Raising a lower bound with many small moment matrices: the π electrons of oxazole

Oxazole (C₃H₃NO, SMILES c1cocn1, with its heavy atoms numbered from the left). Bond lengths in Å: C1–C2 1.36; C4–N 1.29. We keep 6 electrons in 5 delocalized RHF/6-31G orbitals, named by their main parts, and freeze the other 30. Filled in the mean field: 1 = p(C2) + p(O) + p(C4) + p(N), 2 = p(C1) − p(O) + p(C4) + p(N), 3 = p(C1) + p(C2) − p(C4) − p(N). Empty: 4 = p(C1) − p(C2) + p(O) − p(C4) + p(N), 5 = p(C1) − p(C2) + p(C4) − p(N).

Let a_p and b_p remove an up and a down electron from orbital p, and E_pq = a_p†a_q + b_p†b_q. Then H = Σ h_pq E_pq + ½ Σ (pq|rs) (E_pq E_rs − δ_qr E_ps) is defined by these rounded integrals, with h_pq = h_qp and (pq|rs) = (qp|rs) = (rs|pq). Any others are set to zero. That can drop small repulsion integrals, apart from their mean field, which we add to h. With that and the rounding, this H is only a model of the active space. Energies are in millihartree.
h11 = −2376, h22 = −2091, h33 = −1911, h44 = −1774, h55 = −1627, h12 = 117, h13 = 32, h14 = −70, h15 = 5, h23 = 4, h24 = 70, h25 = 19, h34 = 14, h35 = 31, h45 = 28
(11|11) = 479, (11|22) = 371, (11|33) = 323, (11|44) = 386, (11|55) = 308, (22|22) = 409, (22|33) = 317, (22|44) = 350, (22|55) = 382, (33|33) = 367, (33|44) = 357, (33|55) = 358, (44|44) = 392, (44|55) = 355, (55|55) = 430
(12|12) = 117, (13|13) = 54, (14|14) = 64, (15|15) = 26, (23|23) = 40, (24|24) = 74, (25|25) = 76, (34|34) = 81, (35|35) = 80, (45|45) = 96
(11|12) = −113, (11|13) = −26, (11|14) = 56, (11|23) = 3, (11|24) = −78, (11|25) = 3, (11|34) = −11, (11|35) = −37, (11|45) = −11, (22|13) = −24, (22|14) = 46, (22|15) = −11, (22|23) = −16, (22|24) = 16, (22|25) = −45, (22|34) = 9, (22|35) = 41, (22|45) = −36, (33|12) = 14, (33|13) = 24, (33|14) = −24, (33|23) = 12, (33|24) = 4, (33|25) = 17, (33|34) = −16, (33|35) = −10, (33|45) = 28, (44|12) = −22, (44|13) = −13, (44|14) = −5, (44|23) = −9, (44|24) = −29, (44|35) = −32, (44|45) = −12, (55|12) = 59, (55|13) = 8, (55|15) = −7, (55|23) = −3, (55|24) = 56, (55|25) = −23, (55|34) = 7, (55|35) = 51, (55|45) = −3
(12|13) = 5, (12|14) = −49, (12|23) = −19, (12|24) = 77, (12|25) = −24, (12|34) = 25, (12|35) = 42, (12|45) = −18, (13|14) = −6, (13|15) = −14, (13|23) = 32, (13|24) = 21, (13|25) = 25, (13|34) = −46, (13|35) = 7, (13|45) = 66, (14|15) = −5, (14|23) = 13, (14|24) = −10, (14|25) = −8, (14|34) = −7, (14|35) = 31, (14|45) = 3, (15|23) = 8, (15|24) = −11, (15|25) = 29, (15|34) = 38, (15|35) = 4, (15|45) = −7, (23|25) = 42, (23|34) = −14, (23|35) = 14, (23|45) = 52, (24|25) = −23, (24|34) = −3, (24|35) = 55, (24|45) = 7, (25|34) = 13, (25|35) = −7, (25|45) = 52, (34|35) = 20, (34|45) = −53, (35|45) = 4

E₀ is the lowest energy of this finite-basis H for 6 electrons with total spin 0. ⟨H⟩ is linear in the moments γ_pq = ⟨E_pq⟩ and Γ(pq|rs) = ⟨E_pq E_rs⟩ − δ_qr γ_ps, the spin-free one- and two-electron reduced density matrices (RDMs). As H is real, we can take the state to be real, with γ_pq = γ_qp and Γ(pq|rs) = Γ(rs|pq) = Γ(qp|sr). Minimizing ⟨H⟩ over all values of the moments that meet a chosen set of necessary conditions is a semidefinite program, and gives a lower bound (the variational 2-RDM method, or bootstrap).

Our operators are the excitations E_pq, the triplet excitations M_pq = √6 b_p†a_q, the singlet pairs S_pq = b_q a_p + b_p a_q, the triplet pairs T_pq = √6 a_q a_p, the hole pairs S† and T†, and c_p = √2 a_p and c†. The square roots only clear fractions. Averaging a state over all directions of its spin leaves γ and Γ unchanged, so we always do so, for trial states too. Then γ and Γ determine the averages of our operators' products. Normal ordering gives
⟨S_pq†S_rs⟩ = Γ(pr|qs) + Γ(ps|qr)
⟨T_pq†T_rs⟩ = Γ(pr|qs) − Γ(ps|qr)
For holes, add 2δ_pq w_rs + 2δ_rs w_pq − δ_ps w_rq − δ_rq w_ps to each Γ(pq|rs), where w = δ − γ.

The N-representability conditions that we impose are:
- Sum rules, two for the number of electrons and one for the total spin: Σ γ_pp = 6, Σ_r Γ(pq|rr) = 5γ_pq and Σ_r Γ(pr|rq) = −γ_pq.
- Box bounds: 0 ≤ γ_pp ≤ 2, 0 ≤ Γ(pp|qq) ≤ 4, and any other γ is within ±1 and Γ within ±2.
- ⟨A†A⟩ ≥ 0 for each single operator A above.
- The square O†O has ⟨O†O⟩ ≥ 0 for every real combination O of the operators in a chosen basis, so that their moment matrix ⟨A†B⟩ is positive semidefinite. It has a block for each type of operator, and the constant 1 counts as type E. Complete blocks give the P (S, T), Q (S†, T†) and G (E, M) conditions.

This H is small enough to diagonalize, so we do that first. To make a trial state, we take the main kets of the exact lowest state, and optimize and round their amplitudes. This trial state, which we don't normalize, gives an upper bound. In its kets, pq creates the singlet pair a_p†b_q† + a_q†b_p†, and pp creates a_p†b_p†.
ψ = 200|11 22 33⟩ − 29|11 22 44⟩ − 17|11 33 55⟩ − 16|11 22 55⟩ − 16|11 24 35⟩ − 13|11 33 44⟩ + 9|13 22 45⟩ − 9|22 33 44⟩ − 7|11 22 45⟩ − 7|11 25 34⟩ + 7|12 33 55⟩ + 6|11 33 45⟩ + 6|11 44 55⟩ − 4|22 33 55⟩ − 3|11 23 44⟩ − 3|11 24 33⟩ − 2|12 33 45⟩ − 2|12 44 55⟩ + 2|22 44 55⟩
Its energy is U ≈ −7937.364, and its correlation energy, counted from its first ket, is 58. The orbitals hold 1.98, 1.95, 1.92, 0.08 and 0.06 electrons, each rounded separately. By the gap we mean U minus the lower bound, and by a gain or loss a rise or fall of the lower bound. We also solve with complete blocks beforehand, and use that bound and E₀ to judge our progress and decide when to stop.

We start with these operators in the basis:
Complete blocks: E, M
The bound is then −7959.97.

Small matrices are cheaper than large ones, so instead of enlarging that basis we now choose small sets of operators of one type, and require each set's own moment matrix to be positive semidefinite. Sets may overlap. A step can start a new set, extend one, or merge two, and its cost is the number of new entries below the diagonal. At each step we look for moves that would rule out the current minimizer, and shortlist them by cheap estimates that use ψ. We try each candidate by solving again, and keep the one that gains most for its cost. Those that we show or work through are picked afterwards: the best of each sort of move, and a random sample of the others. Choices are made before rounding, and ties or very near ties are broken arbitrarily. Gains, losses and computed bounds follow from the rounded gaps, so a very small gain or loss shows as zero. Moments, matrix entries, weights and other diagnostics are each rounded from unrounded values, so they can disagree in the last digits, or show as zero when small. Numbers are computed in floating point unless they are called proved. Proved bounds are rounded outwards, and the windows between them come from the printed numbers, as do percentages. By the minimizer we mean the optimal moments, taken near their analytic centre if they aren't unique.

Steps 1 to 7, showing only what we keep:
step | gap | choice | cost | gain
1 | 22.61 | start {S22†, S44†, S55†} | 3 | 3.19
2 | 19.42 | add S33† to {S22†, S44†, S55†} | 3 | 3.09
3 | 16.33 | start {T14†, T24†} | 1 | 1.31
4 | 15.02 | add S11† to {S22†, S33†, S44†, S55†} | 4 | 1.29
5 | 13.73 | start {S25†, S34†} | 1 | 0.35
6 | 13.38 | add S12† to {S11†, S22†, S33†, S44†, S55†} | 5 | 1.58
7 | 11.80 | start {S14†, S24†} | 1 | 0.57

Step 8. The gap is 11.23. We try 18 candidates, and show 5.
The off-diagonal moments that lower the minimizer's energy most, relative to ψ, are Γ(11|24) = 0.01 (−0.05 in ψ; coefficient −156 in ⟨H⟩, counting every term with this moment), Γ(14|22) = −0.09 (0.00 in ψ; coefficient 92 in ⟨H⟩) and Γ(25|25) = −0.25 (−0.17 in ψ; coefficient 76 in ⟨H⟩).
The minimizer has γ44 = 0.106 (0.084 in ψ). For A = T14† and B = T35†,
⟨A†A⟩ = 6 − 3γ11 − 3γ44 + Γ(11|44) − Γ(14|41) = 0.012
⟨A†B⟩ = Γ(13|45) − Γ(15|43) = −0.065, ⟨B†B⟩ = 6 − 3γ33 − 3γ55 + Γ(33|55) − Γ(35|53) = 0.15
So O = A + 0.4B has ⟨O†O⟩ = −0.016, against 0.0046 in ψ.
candidate | a violated O | ⟨O†O⟩ | in ψ | cost | gain
merge {S11†, S12†, S22†, S33†, S44†, S55†} and {S14†, S24†} | S14† + 0.7 S11† − 0.5 S24† | −0.025 | 0.0073 | 12 | 1.79
add S13† to {S25†, S34†} | S34† − 0.9 S25† − 0.7 S13† | −0.016 | 0.025 | 2 | 0.17
add S11† to {S14†, S24†} | S14† + 0.7 S11† − 0.5 S24† | −0.025 | 0.0073 | 2 | 0.80
add T35† to {T14†, T24†} | T14† + 0.4 T35† | −0.016 | 0.0046 | 2 | 0.59
start {T14†, T35†} | T14† + 0.4 T35† | −0.016 | 0.0046 | 1 | 0.24
We add S11† to {S14†, S24†}.

Step 9. The gap is 10.43. We try 18 candidates, and show 5.
The minimizer has γ44 = 0.101 (0.084 in ψ). For A = T14†, B = T24† and C = T35†,
⟨A†A⟩ = 6 − 3γ11 − 3γ44 + Γ(11|44) − Γ(14|41) = 0.016
⟨A†B⟩ = −3γ12 + Γ(12|44) − Γ(14|42) = 0.034, ⟨B†B⟩ = 6 − 3γ22 − 3γ44 + Γ(22|44) − Γ(24|42) = 0.07
⟨A†C⟩ = Γ(13|45) − Γ(15|43) = −0.056, ⟨B†C⟩ = Γ(23|45) − Γ(25|43) = −0.040, ⟨C†C⟩ = 6 − 3γ33 − 3γ55 + Γ(33|55) − Γ(35|53) = 0.14
So O = A − 0.3B + 0.3C has ⟨O†O⟩ = −0.012, against 0.0013 in ψ.
candidate | a violated O | ⟨O†O⟩ | in ψ | cost | gain
merge {S11†, S12†, S22†, S33†, S44†, S55†} and {S11†, S14†, S24†} | S14† − 0.9 S12† − 0.7 S24† + 0.5 S11† | −0.021 | 0.011 | 10 | 0.99
add S35† to {S11†, S14†, S24†} | S24† + 0.8 S35† − 0.6 S11† | −0.032 | 0.010 | 3 | 0.34
add T35† to {T14†, T24†} | T14† − 0.3 T24† + 0.3 T35† | −0.012 | 0.0013 | 2 | 0.35
start {S11†, S24†, S35†} | S24† + 0.8 S35† − 0.6 S11† | −0.032 | 0.010 | 3 | 0.29
start {T15†, T25†, T34†} | T25† + T34† + 0.7 T15† | −0.064 | 0.031 | 3 | 0.53
We start {T15†, T25†, T34†}.

Step 10. The gap is 9.90. We try 18 candidates, and show 6.
The minimizer has Γ(11|33) = 3.76 (3.81 in ψ). For A = S13†, B = S45† and C = S44†,
⟨A†A⟩ = 2 − γ11 − γ33 + Γ(11|33) + Γ(13|31) = 0.014
⟨A†B⟩ = Γ(14|35) + Γ(15|34) = −0.200, ⟨B†B⟩ = 2 − γ44 − γ55 + Γ(44|55) + Γ(45|54) = 1.89
⟨A†C⟩ = 2Γ(14|34) = 0.09, ⟨B†C⟩ = −2γ45 + 2Γ(44|45) = 0.00, ⟨C†C⟩ = 4 − 4γ44 + 2Γ(44|44) = 3.72
So O = A + 0.1B − 0.02C has ⟨O†O⟩ = −0.0092, against 0.0018 in ψ.
candidate | a violated O | ⟨O†O⟩ | in ψ | cost | gain
merge {T14†, T24†} and {T15†, T25†, T34†} | T14† − 0.8 T34† − 0.7 T25† − 0.5 T15† | −0.059 | 0.0089 | 6 | 0.77
add T35† to {T14†, T24†} | T14† + 0.4 T35† | −0.015 | 0.0046 | 2 | 0.60
start {S11†, S24†, S35†} | S24† + 0.8 S35† − 0.4 S11† | −0.036 | 0.0071 | 3 | 0.37
start {S13†, S44†, S45†} | S13† + 0.1 S45† − 0.02 S44† | −0.0092 | 0.0018 | 3 | 0.11
start {T14†, T25†, T34†} | T14† − 0.7 T25† − 0.7 T34† | −0.036 | 0.011 | 3 | 0.21
start {T14†, T35†} | T14† + 0.4 T35† | −0.015 | 0.0046 | 1 | 0.39
We start {T14†, T35†}.

The dual solution is a certificate: it writes ⟨H⟩ as the bound plus nonnegative terms, such as weighted squares. A term's slack is its value in ψ, so the slacks add up to the gap and show where the bound, or ψ, falls short. In a tight certificate, an operator's square can therefore have a large weight only if the operator nearly annihilates ψ. A certificate's split into squares isn't unique, so squares that we quote in different places can come from different splits.

Step 11. The gap is 9.51. We try 18 candidates, and show 9.
Terms with most slack, taking at most one from each block: the square of E35 + 0.89 E24 + 0.8 E55 − 1.4 + … with weight 85 has 2.2; the square of M14 + 0.4 M12 − 0.39 M22 + 0.3 M35 + … with weight 54 has 0.9; the square of T34† + 0.99 T25† + 0.8 T15† with weight 20 has 0.6.
candidate | a violated O | ⟨O†O⟩ | in ψ | cost | gain
merge {T14†, T24†} and {T14†, T35†} | T14† − 0.4 T24† + 0.3 T35† | −0.0060 | 0.0026 | 1 | 0.21
merge {T15†, T25†, T34†} and {T14†, T35†} | T14† − 0.7 T25† − 0.6 T34† + 0.2 T35† | −0.033 | 0.0069 | 6 | 0.50
add S35† to {S11†, S14†, S24†} | S24† + 0.8 S35† | −0.021 | 0.0036 | 3 | 0.34
add T35† to {T14†, T24†} | T14† − 0.4 T24† + 0.3 T35† | −0.0060 | 0.0026 | 2 | 0.21
add T14† to {T15†, T25†, T34†} | T14† − 0.9 T25† − 0.8 T34† | −0.039 | 0.011 | 3 | 0.47
add T24† to {T15†, T25†, T34†} | T25† − 0.7 T24† + 0.6 T34† | −0.025 | 0.020 | 3 | 0.35
start {S11†, S24†, S35†} | S24† + 0.8 S35† − 0.5 S11† | −0.040 | 0.0085 | 3 | 0.29
start {S24†, S35†} | S24† + 0.8 S35† | −0.021 | 0.0036 | 1 | 0.14
start {T14†, T25†, T34†} | T14† − 0.9 T25† − 0.8 T34† | −0.039 | 0.011 | 3 | 0.12
We merge {T14†, T24†} and {T14†, T35†}.

Step 12. The gap is 9.30. We try 18 candidates, and show 7.
The minimizer has γ44 = 0.105 (0.084 in ψ) and Γ(12|42) = −0.010 (0.000 in ψ; coefficient 154 in ⟨H⟩). For A = S14†, B = S22† and C = S55†,
⟨A†A⟩ = 2 − γ11 − γ44 + Γ(11|44) + Γ(14|41) = 0.0057
⟨A†B⟩ = 2Γ(12|42) = −0.0206, ⟨B†B⟩ = 4 − 4γ22 + 2Γ(22|22) = 0.097
⟨A†C⟩ = 2Γ(15|45) = 0.001, ⟨B†C⟩ = 2Γ(25|25) = −0.44, ⟨C†C⟩ = 4 − 4γ55 + 2Γ(55|55) = 3.77
So O = A + 0.4B + 0.05C has ⟨O†O⟩ = −0.0033, against 0.012 in ψ.
candidate | a violated O | ⟨O†O⟩ | in ψ | cost | gain
merge {T15†, T25†, T34†} and {T14†, T24†, T35†} | T25† − 0.9 T14† + 0.7 T34† − 0.5 T24† − 0.3 T35† | −0.053 | 0.021 | 9 | 0.66
add S14† to {S11†, S12†, S22†, S33†, S44†, S55†} | S14† + 0.8 S22† + 0.1 S55† + 0.07 S44† | −0.013 | 0.017 | 6 | 0.21
add T14† to {T15†, T25†, T34†} | T14† − 0.9 T25† − 0.8 T34† | −0.036 | 0.011 | 3 | 0.43
start {S11†, S24†, S35†} | S24† + 0.8 S35† − 0.5 S11† | −0.042 | 0.0085 | 3 | 0.33
start {S13†, S22†, S45†} | S13† − 0.2 S22† + 0.1 S45† | −0.013 | 0.0018 | 3 | 0.14
start {S24†, S35†} | S24† + 0.8 S35† | −0.023 | 0.0036 | 1 | 0.17
start {T24†, T25†, T34†} | T25† − 0.8 T24† + 0.6 T34† | −0.023 | 0.024 | 3 | 0.09
We start {S24†, S35†}.

Step 13. The gap is 9.13. We try 18 candidates, and show 7.
candidate | a violated O | ⟨O†O⟩ | in ψ | cost | gain
merge {S11†, S12†, S22†, S33†, S44†, S55†} and {S11†, S14†, S24†} | S12† − 0.8 S14† + 0.6 S24† − 0.4 S11† + 0.05 S55† | −0.020 | 0.010 | 10 | 0.87
merge {S11†, S14†, S24†} and {S24†, S35†} | S24† + 0.9 S35† − 0.7 S11† | −0.027 | 0.013 | 2 | 0.22
merge {T15†, T25†, T34†} and {T14†, T24†, T35†} | T25† − 0.7 T14† − 0.6 T24† + 0.6 T34† − 0.2 T35† | −0.046 | 0.021 | 9 | 0.61
add S24† to {S11†, S12†, S22†, S33†, S44†, S55†} | S12† − 0.6 S11† + 0.5 S24† + 0.3 S33† + 0.1 S55† | −0.013 | 0.023 | 6 | 0.41
add T14† to {T15†, T25†, T34†} | T14† − 0.9 T25† − 0.8 T34† | −0.032 | 0.011 | 3 | 0.38
add T24† to {T15†, T25†, T34†} | T25† − 0.8 T24† + 0.6 T34† | −0.030 | 0.024 | 3 | 0.26
start {S13†, S45†} | S13† + 0.1 S45† | −0.0085 | 0.00028 | 1 | 0.07
We add T14† to {T15†, T25†, T34†}.

Step 14. The gap is 8.75. We try 18 candidates, and show 7.
The minimizer has γ44 = 0.103 (0.084 in ψ) and γ55 = 0.080 (0.063 in ψ). For A = T25†, B = T24† and C = T34†,
⟨A†A⟩ = 6 − 3γ22 − 3γ55 + Γ(22|55) − Γ(25|52) = 0.061
⟨A†B⟩ = −3γ45 + Γ(22|45) − Γ(24|52) = 0.045, ⟨B†B⟩ = 6 − 3γ22 − 3γ44 + Γ(22|44) − Γ(24|42) = 0.039
⟨A†C⟩ = Γ(23|54) − Γ(24|53) = −0.061, ⟨B†C⟩ = −3γ23 + Γ(23|44) − Γ(24|43) = 0.000, ⟨C†C⟩ = 6 − 3γ33 − 3γ44 + Γ(33|44) − Γ(34|43) = 0.09
So O = A − 0.9B + 0.6C has ⟨O†O⟩ = −0.029, against 0.029 in ψ.
candidate | a violated O | ⟨O†O⟩ | in ψ | cost | gain
merge {S11†, S14†, S24†} and {S24†, S35†} | S24† + 0.9 S35† − 0.6 S11† | −0.021 | 0.011 | 2 | 0.19
add S13† to {S11†, S12†, S22†, S33†, S44†, S55†} | S13† − 0.8 S11† + 0.8 S12† − 0.4 S22† − 0.1 S44† | −0.028 | 0.026 | 6 | 0.27
add S12† to {S11†, S14†, S24†} | S14† − 0.8 S12† − 0.7 S24† + 0.5 S11† | −0.016 | 0.011 | 3 | 0.25
add S12† to {S24†, S35†} | S24† + 0.9 S12† + 0.8 S35† | −0.031 | 0.0082 | 2 | 0.21
add T24† to {T14†, T15†, T25†, T34†} | T25† − 0.9 T24† + 0.6 T34† | −0.029 | 0.029 | 4 | 0.23
start {S13†, S45†} | S13† + 0.1 S45† | −0.0084 | 0.00028 | 1 | 0.06
start {T24†, T25†, T34†} | T25† − 0.9 T24† + 0.6 T34† | −0.029 | 0.029 | 3 | 0.10
We add S12† to {S24†, S35†}.

Step 15. The gap is 8.54. We try 18 candidates, and show 7.
Slack in each block or other part of the certificate, leaving out any that rounds to zero: E 5.0, M 2.1, S† 1.1, T† 0.3.
The minimizer has Γ(11|33) = 3.77 (3.81 in ψ). For A = S13† and B = S45†,
⟨A†A⟩ = 2 − γ11 − γ33 + Γ(11|33) + Γ(13|31) = 0.009
⟨A†B⟩ = Γ(14|35) + Γ(15|34) = −0.188, ⟨B†B⟩ = 2 − γ44 − γ55 + Γ(44|55) + Γ(45|54) = 1.90
So O = A + 0.1B has ⟨O†O⟩ = −0.010, against 0.0003 in ψ.
candidate | a violated O | ⟨O†O⟩ | in ψ | cost | gain
merge {S11†, S14†, S24†} and {S12†, S24†, S35†} | S24† + 0.8 S35† − 0.7 S11† + 0.7 S12† | −0.022 | 0.012 | 4 | 0.41
add S24† to {S11†, S12†, S22†, S33†, S44†, S55†} | S12† − 0.6 S11† + 0.4 S24† + 0.3 S33† + 0.07 S55† | −0.0088 | 0.010 | 6 | 0.28
add S11† to {S12†, S24†, S35†} | S24† + 0.8 S35† − 0.7 S11† + 0.7 S12† | −0.022 | 0.012 | 3 | 0.14
add S14† to {S12†, S24†, S35†} | S24† − 0.9 S14† + 0.6 S12† + 0.5 S35† | −0.011 | 0.0044 | 3 | 0.14
add S55† to {S12†, S24†, S35†} | S12† + 0.9 S24† + 0.7 S35† + 0.05 S55† | −0.0066 | 0.0045 | 3 | 0.08
add T24† to {T14†, T15†, T25†, T34†} | T25† − 0.8 T24† + 0.6 T34† | −0.033 | 0.024 | 4 | 0.25
start {S13†, S45†} | S13† + 0.1 S45† | −0.010 | 0.0003 | 1 | 0.10
We merge {S11†, S14†, S24†} and {S12†, S24†, S35†}.

Step 16. The gap is 8.13. We try 18 candidates, and show 7.
Off the diagonal, the energy is lowered most by Γ(35|35) = −0.21 (−0.15 in ψ; coefficient 80 in ⟨H⟩), Γ(25|25) = −0.22 (−0.17 in ψ; coefficient 76 in ⟨H⟩) and Γ(24|24) = −0.18 (−0.13 in ψ; coefficient 74 in ⟨H⟩).
The minimizer has γ55 = 0.079 (0.063 in ψ) and Γ(12|15) = −0.005 (0.000 in ψ; coefficient 0 in ⟨H⟩). For A = S25†, B = S34† and C = S11†,
⟨A†A⟩ = 2 − γ22 − γ55 + Γ(22|55) + Γ(25|52) = 0.007
⟨A†B⟩ = Γ(23|54) + Γ(24|53) = 0.0116, ⟨B†B⟩ = 2 − γ33 − γ44 + Γ(33|44) + Γ(34|43) = 0.020
⟨A†C⟩ = 2Γ(12|15) = −0.009, ⟨B†C⟩ = 2Γ(13|14) = 0.010, ⟨C†C⟩ = 4 − 4γ11 + 2Γ(11|11) = 0.026
So O = A − 0.7B + 0.5C has ⟨O†O⟩ = −0.0089, against 0.017 in ψ.
candidate | a violated O | ⟨O†O⟩ | in ψ | cost | gain
merge {S25†, S34†} and {S11†, S12†, S22†, S33†, S44†, S55†} | (no short one found with round coefficients and a sizeable violation) | – | – | 12 | 0.19
merge {S11†, S12†, S22†, S33†, S44†, S55†} and {S11†, S12†, S14†, S24†, S35†} | S22† + 0.8 S14† + 0.7 S35† + 0.5 S24† + 0.1 S44† + 0.1 S55† | −0.034 | 0.017 | 12 | 0.74
add S11† to {S25†, S34†} | S25† − 0.7 S34† + 0.5 S11† | −0.0089 | 0.017 | 2 | 0.05
add T24† to {T14†, T15†, T25†, T34†} | T25† − 0.8 T24† + 0.6 T34† | −0.026 | 0.024 | 4 | 0.21
start {S13†, S22†, S45†} | S13† − 0.2 S22† + 0.1 S45† | −0.014 | 0.0018 | 3 | 0.21
start {S13†, S45†} | S13† + 0.1 S45† | −0.010 | 0.0003 | 1 | 0.14
start {T24†, T25†, T34†} | T25† − 0.8 T24† + 0.6 T34† | −0.026 | 0.024 | 3 | 0.09
We start {S13†, S45†}.

Steps 17 to 25, showing only what we keep:
step | gap | choice | cost | gain
17 | 7.99 | merge {S11†, S12†, S22†, S33†, S44†, S55†} and {S11†, S12†, S14†, S24†, S35†} | 12 | 0.71
18 | 7.28 | start {T13†, T23†} | 1 | 0.05
19 | 7.23 | add S22† to {S13†, S45†} | 2 | 0.08
20 | 7.15 | add S33† to {S13†, S22†, S45†} | 3 | 0.21
21 | 6.94 | start {S22, S33, S44} | 3 | 0.07
22 | 6.87 | add S55 to {S22, S33, S44} | 3 | 0.28
23 | 6.59 | add S12† to {S25†, S34†} | 2 | 0.04
24 | 6.55 | start {S15†, S34†, S35†} | 3 | 0.07
25 | 6.48 | add S11 to {S22, S33, S44, S55} | 4 | 0.07

We stop here to keep the program small. We end with 8 sets and 68 entries, for which the bound is −7943.77 and the gap is 6.41:
set | loss if removed
S11, S22, S33, S44, S55 | 0.44
S11†, S12†, S14†, S22†, S24†, S33†, S35†, S44†, S55† | 8.10
S13†, S22†, S33†, S45† | 0.42
S12†, S25†, S34† | 0.14
S15†, S34†, S35† | 0.08
T14†, T24†, T35† | 0.62
T14†, T15†, T25†, T34† | 1.15
T13†, T23† | 0.03
Merging all the sets of each type would take 129 entries and leave a gap of 5.54.

Completing every block, which gives all of P, Q and G, would leave a gap of 4.81. Adding the T1 and T2 conditions as well, ⟨O†O + OO†⟩ ≥ 0 for every cubic O, would leave 0.925.

The sum-of-squares certificate for the conditions that we chose, rounded to rational numbers and verified in exact arithmetic, proves E₀ ≥ −7943.78. These are some of its main squares:
weight | operator | slack
128 | E25 + 0.43 E15 + 0.29 E45 + 0.29 E54 + … | 0.6
115 | E35 + 0.71 E24 + 0.45 E55 − 0.67 + … | 1.3
83 | E34 − 0.6 E45 − 0.58 E13 − 0.58 E54 + … | 0.7
61 | M14 + 0.34 M35 − 0.28 M22 − 0.25 M24 + … | 0.6
24 | M25 + 0.63 M34 − 0.44 M23 − 0.28 M24 + … | 0.5
18 | S22† + 0.68 S33† + 0.59 S11† + 0.55 S24† + … | 0.2
Since E25 puts an electron into the nearly full orbital 2, it nearly annihilates ψ, and its square averages to only 0.020 there.
Since E35 takes an electron from the nearly empty orbital 5, it nearly annihilates ψ, and its square averages to only 0.049 there.

With the trial state, we have proved −7943.78 ≤ E₀ ≤ −7937.36, a window of 6.42, or 11% of ψ's correlation energy. Our earlier diagonalization gave E₀ ≈ −7938.28, so the lower bound is off by 5.50 and the upper by 0.92.